Barta and Temple with polynomials for a Coulomb-plus-quadratic potential in a ball

(a) A particle in the unit ball, with ψ = 0 on the boundary, has H = −∇² + V with V = 4/r − 2r² (ħ²/2m = 1). E₀ is its lowest energy with angular momentum ℓ = 1. Enclose E₀.
(b) As in (a), with V = 4/r − 4r².
(c) As in (a), with V = 4/r − 8r².

Bounds are rounded outwards (lower ones down, upper ones up), the second level without V is rounded down, and energy variances are rounded up. Gaps and percentages come from the rounded numbers as printed.

(a) Writing ψ = rYf(r), with Y a spherical harmonic, makes f a radial function in 5 dimensions, with ∇²f = f″ + 4f′/r and weight r⁴.

If f > 0 inside, Barta's inequality gives E₀ ≥ inf U, where U = Hf/f.

For f = (1 − r)(1 − r/2) = 1 − 3r/2 + r²/2, Hf = 10/r − 11 + 2r − 2r² + 3r³ − r⁴, and
  r(2 − r)(1 − r)(U − 23) = 20 − 68r + 73r² − 27r³ + 6r⁴ − 2r⁵ = (r − 2/3)²[(1 − r)[2(r − 1/3)² + 181/9] + 9/2] + (961/54)(r − 22/31)² ≥ 0
so E₀ ≥ 23.

For f = (1 − r)(1 + 2r − 2r²) = 1 + r − 4r² + 2r³, Hf = 44 − 52r + 6r² − 2r³ + 8r⁴ − 4r⁵, and
  (1 + 2r − 2r²)(U − 103/4) = 73/4 − 119r/2 + 99r²/2 − 4r³ + 4r⁴ = 4r²(r − 1/2)² + (97/2)(r − 119/194)² + 1/776 ≥ 0
so E₀ ≥ 103/4 = 25.75.

Without V the second level of this sector is j² > 59, with j the second zero of the Bessel function of order 3/2. As
  r(V − 2) = 4 − 2r − 2r³ = (1 − r)(4 + 2r + 2r²) ≥ 0
H's second level is E₁ ≥ 59 + 2 = 61 = ρ. If E₁ ≥ ρ, then (H − E₀)(H − ρ) ≥ 0, so a state of mean energy η < ρ and variance σ² gives Temple's bounds η − σ²/(ρ − η) ≤ E₀ ≤ η.

For f = 1 + r − 4r² + 2r³, (H − 27)f = 17 − 79r + 114r² − 56r³ + 8r⁴ − 4r⁵. Averaging over the normalized measure, ⟨rⁿ⟩ = 5/(n + 5). Then
  ‖f‖² = ⟨1 + 2r − 7r² − 4r³ + 20r⁴ − 16r⁵ + 4r⁶⟩ = 1 + 5/3 − 5 − 5/2 + 100/9 − 8 + 20/11 = 19/198
  (f, (H − 27)f) = ⟨17 − 62r − 33r² + 408r³ − 662r⁴ + 456r⁵ − 148r⁶ + 32r⁷ − 8r⁸⟩ = 17 − 155/3 − 165/7 + 255 − 3310/9 + 228 − 740/11 + 40/3 − 40/13 = −290/9009
  ‖(H − 27)f‖² = ⟨289 − 2686r + 10117r² − 19916r³ + 22116r⁴ − 14168r⁵ + 5592r⁶ − 1808r⁷ + 512r⁸ − 64r⁹ + 16r¹⁰⟩ = 289 − 6715/3 + 50585/7 − 24895/2 + 36860/3 − 7084 + 27960/11 − 2260/3 + 2560/13 − 160/7 + 16/3 = 877/6006
so η = 27 + (−290/9009)/(19/198) = 46103/1729 and σ² = (877/6006)/(19/198) − (580/1729)² < 1.41. Thus E₀ ≥ 46103/1729 − 1.41/(61 − 46103/1729) > 26.623.

So 26.623 ≤ E₀ ≤ 26.665, a gap of 0.21% of the kinetic energy (20.4). Numerically (uncertified) E₀ ≈ 26.6512. On the same scale the lower bounds 23.000, 25.750 and 26.623 miss it by 18%, 4.4% and 0.14%, and the upper by 0.068%.

(b) For f = (1 − r)(1 − r/2) = 1 − 3r/2 + r²/2, Hf = 10/r − 11 + 2r − 4r² + 6r³ − 2r⁴, and
  r(2 − r)(1 − r)(U − 22) = 20 − 66r + 70r² − 30r³ + 12r⁴ − 4r⁵ = (r − 2/3)²[(1 − r)[4(r − 1/3)² + 146/9] + 45/16] + (9409/432)(r − 70/97)² ≥ 0
so E₀ ≥ 22.

For f = (1 − r)(1 + 2r − 2r²) = 1 + r − 4r² + 2r³, Hf = 44 − 52r + 4r² − 4r³ + 16r⁴ − 8r⁵, and
  (1 + 2r − 2r²)(U − 199/8) = 153/8 − 231r/4 + 183r²/4 − 8r³ + 8r⁴ = 8r²(r − 1/2)² + (175/4)(r − 33/50)² + 27/400 ≥ 0
so E₀ ≥ 199/8 > 24.87.

As
  rV = 4 − 4r³ = (1 − r)(4 + 4r + 4r²) ≥ 0
H's second level is E₁ ≥ 59 = ρ.

For f = 1 − 3r/2 + r²/2, (H − 26)f = 10/r − 37 + 41r − 17r² + 6r³ − 2r⁴. Averaging over the normalized measure, ⟨rⁿ⟩ = 5/(n + 5). Then
  ‖f‖² = ⟨1 − 3r + 13r²/4 − 3r³/2 + r⁴/4⟩ = 1 − 5/2 + 65/28 − 15/16 + 5/36 = 23/1008
  (f, (H − 26)f) = ⟨10/r − 52 + 203r/2 − 97r² + 52r³ − 39r⁴/2 + 6r⁵ − r⁶⟩ = 25/2 − 52 + 1015/12 − 485/7 + 65/2 − 65/6 + 3 − 5/11 = 3/308
  ‖(H − 26)f‖² = ⟨100/r² − 740/r + 2189 − 3374r + 3059r² − 1878r³ + 929r⁴ − 368r⁵ + 104r⁶ − 24r⁷ + 4r⁸⟩ = 500/3 − 925 + 2189 − 8435/3 + 2185 − 4695/4 + 4645/9 − 184 + 520/11 − 10 + 20/13 = 6035/5148
so η = 26 + (3/308)/(23/1008) = 6686/253 and σ² = (6035/5148)/(23/1008) − (108/253)² < 51.2. Thus E₀ ≥ 6686/253 − 51.2/(59 − 6686/253) > 24.85.

So 24.87 ≤ E₀ ≤ 26.43, a gap of 7.6% of the kinetic energy (20.4). Numerically (uncertified) E₀ ≈ 25.853. On the same scale the lower bounds 22.00, 24.87 and 24.85 miss it by 19%, 4.8% and 4.9%, and the upper by 2.8%.

(c) For f = (1 − r)(1 − r/2) = 1 − 3r/2 + r²/2, Hf = 10/r − 11 + 2r − 8r² + 12r³ − 4r⁴, and
  r(2 − r)(1 − r)(U − 119/6) = 20 − 185r/3 + 127r²/2 − 215r³/6 + 24r⁴ − 8r⁵ = (r − 3/4)²[(60/43)(r − 43/9)² + r²(456/43 − 8r)] + (529/108)(r − 15/23)² ≥ 0
so E₀ ≥ 119/6 > 19.83.

For f = (1 − r)(1 + 2r − 2r²) = 1 + r − 4r² + 2r³, Hf = 44 − 52r − 8r³ + 32r⁴ − 16r⁵, and
  (1 + 2r − 2r²)(U − 23) = 21 − 54r + 38r² − 16r³ + 16r⁴ = (r − 3/4)²(29 + 8r + 16r²) + 12(r − 5/8)² ≥ 0
so E₀ ≥ 23.

As
  r(V + 4) = 4 + 4r − 8r³ = (1 − r)(4 + 8r + 8r²) ≥ 0
H's second level is E₁ ≥ 59 − 4 = 55 = ρ.

For f = 1 − r, (H − 25)f = 8/r − 29 + 25r − 8r² + 8r³. Averaging over the normalized measure, ⟨rⁿ⟩ = 5/(n + 5). Then
  ‖f‖² = ⟨1 − 2r + r²⟩ = 1 − 5/3 + 5/7 = 1/21
  (f, (H − 25)f) = ⟨8/r − 37 + 54r − 33r² + 16r³ − 8r⁴⟩ = 10 − 37 + 45 − 165/7 + 10 − 40/9 = −1/63
  ‖(H − 25)f‖² = ⟨64/r² − 464/r + 1241 − 1578r + 1217r² − 864r³ + 464r⁴ − 128r⁵ + 64r⁶⟩ = 320/3 − 580 + 1241 − 1315 + 6085/7 − 540 + 2320/9 − 64 + 320/11 = 3341/693
so η = 25 + (−1/63)/(1/21) = 74/3 and σ² = (3341/693)/(1/21) − (1/3)² = 10012/99. Thus E₀ ≥ 74/3 − (10012/99)/(55 − 74/3) = 21354/1001 > 21.33.

So 23.00 ≤ E₀ ≤ 24.67, a gap of 8.1% of the kinetic energy (20.5). Numerically (uncertified) E₀ ≈ 24.238. On the same scale the lower bounds 19.83, 23.00 and 21.33 miss it by 22%, 6.0% and 14%, and the upper by 2.1%.